Order of two Bloch levels at X in a tetragonal lattice with space group P422

A particle in the infinite continuum has H = −∇² + V, with

V = 0.3 C₁ + 0.2 C₂ − 0.2 C₃
C₁ = cos z
C₂ = cos x cos z + cos y cos z
C₃ = sin 2x sin y sin z − sin x sin 2y sin z

The coordinates are the phases bᵢ·r of the cell's reciprocal basis, so ∇² = ∂x² + ∂y² + 1.5∂z², with energies in units of ħ²b₁²/2m. Reciprocal vectors G = (h, j, l) have integer entries, and |G|² = h² + j² + 1.5l².

At Bloch vector k = (1/2, 0, 0), sector A is even under (x, y, z) → (−x, −y, z) and (−x, y, −z). Sector B is odd under (−x, −y, z) and (−x, y, −z). Bound their lowest levels, E_A and E_B, and Δ = E_B − E_A.

Bounds are rounded outwards (lower ones down, upper ones up), and each term in a sum's upper bound is rounded up. Percentages, and bounds on Δ for this V, come from the printed numbers.

Term by term V ≥ −(0.3×1 + 0.2×2 + 0.2×2) = −1.1, and subdividing the cell proves V ≥ v = −0.701.

Sector A has symmetrized waves of kinetic energy 0.25, 1.25, 1.75, …, of which eight are needed.

function | kinetic energy t | mean square
f₁ = cos(x/2) | 0.25 | 1/2
f₂ = cos(x/2) cos z | 1.75 | 1/4
f₃ = cos(x/2) cos y cos z | 2.75 | 1/8
f₄ = cos(3x/2) cos z | 3.75 | 1/4
f₅ = sin(3x/2) sin y sin z | 4.75 | 1/8
f₆ = sin(x/2) sin 2y sin z | 5.75 | 1/8
f₇ = sin(3x/2) sin 2y sin z | 7.75 | 1/8
f₈ = sin(5x/2) sin y sin z | 8.75 | 1/8

C₁f₁ = f₂
C₂f₁ = (1/2) f₂ + f₃ + (1/2) f₄
C₃f₁ = (1/2) f₅ − (1/2) f₆ − (1/2) f₇ + (1/2) f₈
Vf₁ = 0.4 f₂ + 0.2 f₃ + 0.1 f₄ − 0.1 f₅ + 0.1 f₆ + 0.1 f₇ − 0.1 f₈

So f₁ has energy θ = 0.25, and squared couplings (after normalization) w₂ = 0.4²/2 = 0.08, w₃ = 0.2²/4 = 0.01, w₄ = 0.1²/2 = 0.005, w₅ = 0.1²/4 = 0.0025, w₆ = 0.1²/4 = 0.0025, w₇ = 0.1²/4 = 0.0025 and w₈ = 0.1²/4 = 0.0025. W = V − v is nonnegative with mean 0.701 in f₁, so Cauchy–Schwarz gives W ≥ |Wf₁⟩⟨Wf₁|/⟨f₁, Wf₁⟩ (Aronszajn). This rank-one term lifts the lowest level of −∇² + v from −0.451 to at least E, for any E between that and the next level, 0.549, at which Σ w/(t + v − E) ≤ 0.701²/(E + 0.451) − 0.701. At E = 0.162 the left side is 0.08/0.887 + 0.01/1.887 + 0.005/2.887 + 0.0025/3.887 + 0.0025/4.887 + 0.0025/6.887 + 0.0025/7.887 ≤ 0.0902 + 0.0053 + 0.0018 + 0.0007 + 0.0006 + 0.0004 + 0.0004 = 0.0994 and the right is at least 0.1006, so E_A ≥ 0.162. V averages 0 in f₂, so f₁ + u f₂ has energy (0.25 + 0.4 u + 0.875 u²)/(1 + 0.5 u²), and u = −0.26 gives E_A ≤ 0.199.

Sector B starts at t = 0.25, 1.25, 1.75, …, of which eight are needed.

function | t | mean square
g₁ = sin(x/2) | 0.25 | 1/2
g₂ = sin(x/2) cos z | 1.75 | 1/4
g₃ = sin(x/2) cos y cos z | 2.75 | 1/8
g₄ = sin(3x/2) cos z | 3.75 | 1/4
g₅ = cos(3x/2) sin y sin z | 4.75 | 1/8
g₆ = cos(x/2) sin 2y sin z | 5.75 | 1/8
g₇ = cos(3x/2) sin 2y sin z | 7.75 | 1/8
g₈ = cos(5x/2) sin y sin z | 8.75 | 1/8

C₁g₁ = g₂
C₂g₁ = −(1/2) g₂ + g₃ + (1/2) g₄
C₃g₁ = (1/2) g₅ − (1/2) g₆ + (1/2) g₇ − (1/2) g₈
Vg₁ = 0.2 g₂ + 0.2 g₃ + 0.1 g₄ − 0.1 g₅ + 0.1 g₆ − 0.1 g₇ + 0.1 g₈

Here θ = 0.25, and w₂ = 0.2²/2 = 0.02, w₃ = 0.2²/4 = 0.01, w₄ = 0.1²/2 = 0.005, w₅ = 0.1²/4 = 0.0025, w₆ = 0.1²/4 = 0.0025, w₇ = 0.1²/4 = 0.0025 and w₈ = 0.1²/4 = 0.0025. Now W has mean 0.701, and E = 0.218 lies between −0.451 and 0.549. The sum is 0.02/0.831 + 0.01/1.831 + 0.005/2.831 + 0.0025/3.831 + 0.0025/4.831 + 0.0025/6.831 + 0.0025/7.831 ≤ 0.0241 + 0.0055 + 0.0018 + 0.0007 + 0.0006 + 0.0004 + 0.0004 = 0.0335, against 0.701²/0.669 − 0.701 ≥ 0.0335, so E_B ≥ 0.218. V averages 0 in g₂, so g₁ + u g₂ has energy (0.25 + 0.2 u + 0.875 u²)/(1 + 0.5 u²), and u = −0.13 gives E_B ≤ 0.237.

So far 0.019 ≤ Δ ≤ 0.075, which already puts A lower. Now let P project on a sector's n functions of least kinetic energy, listed above or not. Ritz's upper bound ignores the rest. Schur's lower bound keeps the couplings to them, but lowers V to −0.701 among them. Aronszajn's lowers W = V + 0.701 ≥ 0 to WP(PWP)⁻¹PW, and also bounds the second level, which Temple's inequality needs.

sector | n | Ritz (upper) | Schur | Aronszajn | Temple | (upper − best lower)/splitting | time
A | 1 | 0.250 | 0.151 | 0.163 | −0.102 | 223% | 6 ms
A | 3 | 0.1982 | 0.1883 | 0.1888 | 0.1700 | 24% | 4 ms
A | 7 | 0.1938 | 0.1898 | 0.1899 | 0.1768 | 10% | 4 ms
A | 16 | 0.19115 | 0.19039 | 0.19039 | 0.18559 | 1.9% | 6 ms
A | 36 | 0.1904618 | 0.1904523 | 0.1904524 | 0.1903464 | 0.024% | 11 ms
A | 80 | 0.19045292 | 0.19045286 | 0.19045286 | 0.19045171 | 0.00015% | 25 ms
B | 1 | 0.250 | 0.216 | 0.218 | 0.099 | 82% | 4 ms
B | 3 | 0.2367 | 0.2273 | 0.2276 | 0.2105 | 23% | 4 ms
B | 7 | 0.2326 | 0.2288 | 0.2289 | 0.2168 | 9.5% | 5 ms
B | 16 | 0.23012 | 0.22939 | 0.22939 | 0.22476 | 1.9% | 6 ms
B | 36 | 0.2294574 | 0.2294529 | 0.2294529 | 0.2294028 | 0.012% | 10 ms
B | 80 | 0.22945325 | 0.22945319 | 0.22945319 | 0.22945209 | 0.00015% | 23 ms

Hence 0.03900027 ≤ Δ ≤ 0.03900039, and A is lower. Among all the levels at this k (uncertified), E_A is band 1 and E_B is band 2.

First-order perturbation theory gives Δ = 0, missing the splitting. Second order gives 0.25 − 0.08/1.5 − 0.01/2.5 − 0.005/3.5 − 0.0025/4.5 − 0.0025/5.5 − 0.0025/7.5 − 0.0025/8.5 ≈ 0.18960 for A, which is provably too low, by about 2.2% of |Δ|. For B it gives 0.25 − 0.02/1.5 − 0.01/2.5 − 0.005/3.5 − 0.0025/4.5 − 0.0025/5.5 − 0.0025/7.5 − 0.0025/8.5 ≈ 0.22960, which is provably too high, by about 0.38% of |Δ|.

By Hellmann–Feynman, ⟨C⟩ is a level's slope in that term's amplitude. Every term has mean 0 in f₁ and g₁. The means in the converged states are uncertified, and the last column is proved.

term | mean in state A | in state B | Δ without the term
C₁ | −0.25 | −0.13 | [−0.000001, 0.000001]
C₂ | −0.19 | 0.01 | [−0.000001, 0.000001]
C₃ | 0.02 | 0.02 | [0.0391, 0.0392]